Weighted clusters for the spin-1/2 Heisenberg model on an eight-coordinated tetragonal net, J = (1, 1)

Spins 1/2 sit on an infinite eight-coordinated tetragonal net. Its 3D cell has two sites (A1, A2), and A1(1,0,0) is A1 shifted by (1,0,0) cells. Each cell's eight bonds form two symmetry classes:
class 1, J₁ = 1: A1–A1(1,0,0), A1–A1(0,1,0), A2–A2(1,0,0), A2–A2(0,1,0) (making sheets)
class 2, J₂ = 1: A1–A2, A1–A2(0,2,0), A1–A2(1,1,−1), A1–A2(−1,1,−1) (making separate nets)
H = Σ J Sᵢ·Sⱼ counts each bond once, with ħ = 1. Bound the ground-state energy per site, e.

Bounds are rounded outwards (lower ones down, upper ones up), and a tiny safety margin can shift even round values. Gaps and percentages come from the printed numbers.

Let c₁, c₂ be the means of ⟨S·S⟩ over each class. Then e = 2c₁ + 2c₂. Adding angular momenta shows 4c₁ + 4c₂ ≥ −5/2 on an eight-arm star. Multiplying by 0.5 gives e ≥ −1.2500.

Any state bounds e from above. These repeat a unit along the given cell vectors, perhaps with commuting or disjoint gates on top, so that interval arithmetic can evaluate them on the infinite lattice.
optimized unit | repeated by | e ≤
four unentangled spins | (1,1,0) (1,−1,0) (0,0,1) | −1 + 10⁻⁶
four spins with 16 commuting gates exp(−iθSᶻSᶻ), one a bond, in local axes | (1,1,0) (1,−1,0) (0,0,1) | −1.1324
one 16-site cluster | (2,−2,0) (1,1,1) (1,1,−1) | −1.0719
one 16-site cluster joined by four 4-site gates | (2,−2,0) (1,1,1) (1,1,−1) | −1.1070

For Anderson's cluster bound, spread one cell's total couplings, 4 for c₁ and 4 for c₂, over the matching terms in a cluster, to make an operator W. Averaged over its symmetry copies, ⟨W⟩ = 2e in the ground state, so e ≥ λ/2 for its lowest eigenvalue λ. The weights can be tuned, and other terms added with weights that cancel over equivalent places, since neither changes that average. These are six of 49 clusters tried with tuned weights, each the best trade-off of bound and simplicity in its size range, except IV, picked as a weaker contrast:
I, a class-1 bond with three of its 14 neighbours: A1, A1(1,0,0), A2(0,1,−1), A2(1,1,−1), A1(−1,0,0)
II, A1 with seven of its eight neighbours: A1, A1(−1,0,0), A1(1,0,0), A1(0,1,0), A1(0,−1,0), A2(−1,1,−1), A2, A2(0,2,0)
III, A1 with its eight neighbours: A1, A1(1,0,0), A1(−1,0,0), A1(0,1,0), A1(0,−1,0), A2, A2(0,2,0), A2(1,1,−1), A2(−1,1,−1)
IV, a class-1 square with eight of its 24 neighbours: A1, A1(1,0,0), A1(1,1,0), A1(0,1,0), A2(0,1,0), A2(1,1,0), A2(0,2,0), A2(0,1,−1), A2(1,2,0), A2(1,1,−1), A2(0,2,−1), A2(1,2,−1)
V, A1 with its eight neighbours and four further sites: A1, A1(1,0,0), A1(−1,0,0), A1(0,1,0), A1(0,−1,0), A2, A2(0,2,0), A2(1,1,−1), A2(−1,1,−1), A1(1,1,0), A1(1,−1,0), A1(−1,1,0), A1(−1,−1,0)
VI, a square with twelve of its 22 neighbours: A1, A2, A2(0,1,0), A2(0,2,0), A1(0,1,0), A1(0,−1,0), A2(1,1,0), A2(−1,1,0), A1(1,0,0), A1(−1,0,0), A2(1,0,0), A2(−1,0,0), A2(1,2,0), A2(−1,2,0), A2(1,1,−1), A2(−1,1,−1)

The table has certified lower bounds on e, with the number of free weights in brackets. The gap is from a row's best bound to the best trial state's energy, relative to that energy's magnitude, 1.1324.
cluster | sites | bonds by class | equal weights | tuned weights | added pair terms | added four-site terms | gap | seconds
I | 5 | 3+3 | −1.6667 | −1.6667 (4) | −1.6667 (5) | −1.6667 (6) | 47% | <0.1
II | 8 | 4+3 | −1.2926 | −1.2926 (3) | −1.2926 (10) | −1.2926 (62) | 14% | 0.3
III | 9 | 4+4 | −1.2501 | none free | −1.2501 (1) | none free | 10% | <0.1
IV | 12 | 12+8 | −1.5128 | −1.4464 (2) | −1.4387 (3) | −1.4358 (27) | 27% | 1
V | 13 | 12+4 | −1.4300 | −1.2501 (1) | −1.2501 (4) | −1.2501 (12) | 10% | 0.6
VI | 16 | 16+10 | −1.3965 | −1.2490 (8) | −1.2297 (27) | not run | 8.6% | 40
On VI, tuned weights close 56% of the gap from −1.3965 and added pair terms 7.3%. The 9 sites of III beat the 12 of IV by 0.1857.

Number the sites of III from 1 to 9. Equal weights put 1 for c₁ on 1–2, 1–3, 1–4, 1–5; 1 for c₂ on 1–6, 1–7, 1–8, 1–9. For total Sᶻ = 3/2, 5/2, 7/2, 9/2, W's lowest levels are −2.5000, −2.5000, −2.5000, 2.0000, and no other sector goes below the least of them. Interval Cholesky factorization proves W ≥ −2.5001, so e ≥ −1.2501.

The best lower bound is the table's entry for VI with added pair terms, whose certificate isn't printed. So −1.2297 ≤ e ≤ −1.1324, which is 0.1324 to 0.2297 below the unentangled state's −1. Quantum Monte Carlo on 1200 sites at temperature 1/40 gives an uncertified −1.1474 ± 0.0002, 85% of the way from the lower bound to the upper.
uncertified mean | optimum of cluster VI | best trial state | difference × coefficient in e
c₁ | −0.3057 | −0.2831 | 0.0452
c₂ | −0.3091 | −0.2831 | 0.0520
The last column adds up to 0.0972, which differs from cluster VI's gap of 0.0973 owing to rounding.

Reusing cluster III, without added terms, at other values of J₂ gives these bounds, beside its uncertified means:
J₂ | e ≥ | c₁ | c₂
0.25 | −0.8417 | −0.37 | −0.21
0.5 | −0.9606 | −0.35 | −0.26
0.75 | −1.0988 | −0.33 | −0.29
1.25 | −1.4102 | −0.30 | −0.33
1.5 | −1.5765 | −0.28 | −0.34
2 | −1.9212 | −0.26 | −0.35
Used as a trial state at another J₂, the original ground state has energy e + (2c₂)(J₂ − 1), which can't be below that row's bound. Since e ≤ −1.1324, J₂ = 2 gives c₂ ≥ (−1.9212 + 1.1324)/2 ≥ −0.395 and J₂ = 0.25 gives c₂ ≤ (−0.8417 + 1.1324)/(−1.5) ≤ −0.193.